Classical spins with Dzyaloshinskii–Moriya terms on the bcc lattice, with J₁, D₁, J₂ and J₃

The infinite bcc lattice consists of the integer points (x, y, z) with all three coordinates even or all odd, with metric R² = x² + y² + z². Each site has a classical unit vector S in three dimensions, and each pair of class 1 has the energy J₁ S·S′ + D₁ n·(S×S′), each pair of class 2 has the energy J₂ S·S′ and each pair of class 3 has the energy J₃ S·S′. For the separation (x, y, z) from S to S′, n is the shortest integer vector along it.

class | R² | example | pairs per site
1 | 3 | (0,0,0) to (1,1,1) | 4
2 | 4 | (0,0,0) to (2,0,0) | 3
3 | 8 | (0,0,0) to (2,2,0) | 6

Bound the ground-state energy per site, E₀, for (J₁, D₁, J₂, J₃) = (1, 1, 2, −1), (−2, 1, 2, −1), (−5, 2, 3, −1) and (−3, 6, −2, −2).

Decimal bounds are rounded outwards (lower ones down, upper ones up). Gaps come from the printed bounds.

The Luttinger–Tisza method relaxes |S| = 1 on every site to ⟨|S|²⟩ = 1 on average. The energy is then a quadratic form in Fourier modes, so E₀ ≥ min λ(k), where λ is the lowest eigenvalue of Λ = ½ Σ M e^(ik·r), summed over the separations r, with M the matrix of a bond S·MS′. Here k·r = ux + vy + wz. The nonzero upper entries are
Λ(x,x) = Λ(y,y) = Λ(z,z) = 4J₁ cos u cos v cos w + J₂(cos 2u + cos 2v + cos 2w) + 2J₃(cos 2u cos 2v + cos 2u cos 2w + cos 2v cos 2w)
Λ(x,y) = 4D₁ i cos u cos v sin w
Λ(x,z) = −4D₁ i cos u sin v cos w
Λ(y,z) = 4D₁ i sin u cos v cos w

Symmetric points of the zone, with some exact eigenvalues, are:
k₁ = (0°, 0°, 0°): 4J₁ + 3J₂ + 6J₃ (×3)
k₂ = (180°, 0°, 0°): 3J₂ + 6J₃ − 4J₁ (×3)
k₃ = (90°, 90°, 0°): −J₂ − 2J₃ (×3)
k₄ = (90°, 90°, 90°): 6J₃ − 3J₂ (×3)

For (1, 1, 2, −1), the largest singular value of M is 2 in class 1, 2 in class 2 and 1 in class 3, so term by term E₀ ≥ −4·2 − 3·2 − 6·1 = −20.
In floating point, λ = 4, −4, 0, −12 at the symmetric points. The least found is −12, at k₄. A grid of N steps along each reciprocal period misses at most B(2π/N)²/8, where B sums bounds on Λ's second derivatives in those phases. With B = 54, the grids N = 8, 64, 8192 (refined only where needed, in interval arithmetic) each have the least λ = −12, and so prove E₀ ≥ −16.2, −12.066, −12.0001, in 0.2 s.
Coplanar spins with periods (2,2,0), (2,0,2), (0,2,2), pointing along [0,1,0] at (0,0,0); [0,−1,0] at (2,0,0); [−1,0,0] at (1,1,1); [1,0,0] at (3,1,1), have energies per site, coupling by coupling, of (0, 0, −6, −6) and E = −12. So −12.0001 ≤ E₀ ≤ −12. Relative to the size of the upper bound, the gaps were 67% (terms) and 0.00083% (Luttinger–Tisza, all from the grid and rounding).

For (−2, 1, 2, −1), the largest singular value of M is √7 in class 1, 2 in class 2 and 1 in class 3, so term by term E₀ ≥ −4·√7 − 3·2 − 6·1 ≥ −22.59.
Here λ = −8, 8, 0, −12 at the symmetric points. The least found is −12, at k₄. With B = 60, the grids N = 8, 64, 8192 each have the least λ = −12, and so prove E₀ ≥ −16.7, −12.073, −12.0001, in 0.2 s.
Collinear spins with periods (2,2,0), (2,0,2), (0,2,2), pointing along [1,0,0] at (0,0,0), (1,1,1); [−1,0,0] at (2,0,0), (3,1,1), have energies (0, 0, −6, −6) and E = −12. So −12.0001 ≤ E₀ ≤ −12. The gaps were 88% (terms) and 0.00083% (Luttinger–Tisza, all from the grid and rounding).

For (−5, 2, 3, −1), the largest singular value of M is √37 in class 1, 3 in class 2 and 1 in class 3, so term by term E₀ ≥ −4·√37 − 3·3 − 6·1 ≥ −39.34.
Here λ = −17, 23, −1, −15 at the symmetric points. The least found is −18.3036, at k = (18.6°, 0°, 0°). With B = 96, the grids N = 8, 64, 8192 have the least λ = −17.6569, −18.2957, −18.30357, and so prove E₀ ≥ −25.1, −18.42, −18.3036, in 4 s.
Coplanar spins, optimized in the 8-site cell with periods (1,1,1), (1,−1,1), (8,0,−8) (directions not listed), have energies (−17.07107, −4.00000, 7.24264, −3.82843) and E ≤ −17.6568. Coplanar spins at azimuth k·r on the site at r, with k = (0°, 0°, −18.6°), all at polar angle 90° (as whenever none is given), turning right-handedly about (0,0,1) and averaged over a common phase, have energies (−18.95537, −2.55167, 8.38959, −5.18612) and E ≤ −18.3035. So −18.3036 ≤ E₀ ≤ −18.3035. The gaps were 115% (terms) and 0.00055% (Luttinger–Tisza, all from the grid and rounding).

For (−3, 6, −2, −2), the largest singular value of M is √117 in class 1, 2 in class 2 and 2 in class 3, so term by term E₀ ≥ −4·√117 − 3·2 − 6·2 ≥ −61.27.
Here λ = −30, −6, 6, −6 at the symmetric points. The least found is −35.4664, at k = (26.7°, 0°, 0°). With B = 150, the grids N = 8, 64, 8192 have the least λ = −34.7279, −35.4523, −35.46636, and so prove E₀ ≥ −46.3, −35.64, −35.4664, in 1 s.
Coplanar spins, optimized in the 8-site cell with periods (1,1,1), (1,−1,1), (8,0,−8) (directions not listed), have energies (−10.2426, −12.0000, −4.8284, −7.6569) and E ≤ −34.7279. Coplanar spins with k = (0°, 0°, −26.7°), turning right-handedly about (0,0,1) and averaged over a common phase, have energies (−10.72046, −10.78366, −5.19245, −8.76980) and E ≤ −35.4663. So −35.4664 ≤ E₀ ≤ −35.4663. The gaps were 73% (terms) and 0.00028% (Luttinger–Tisza, all from the grid and rounding).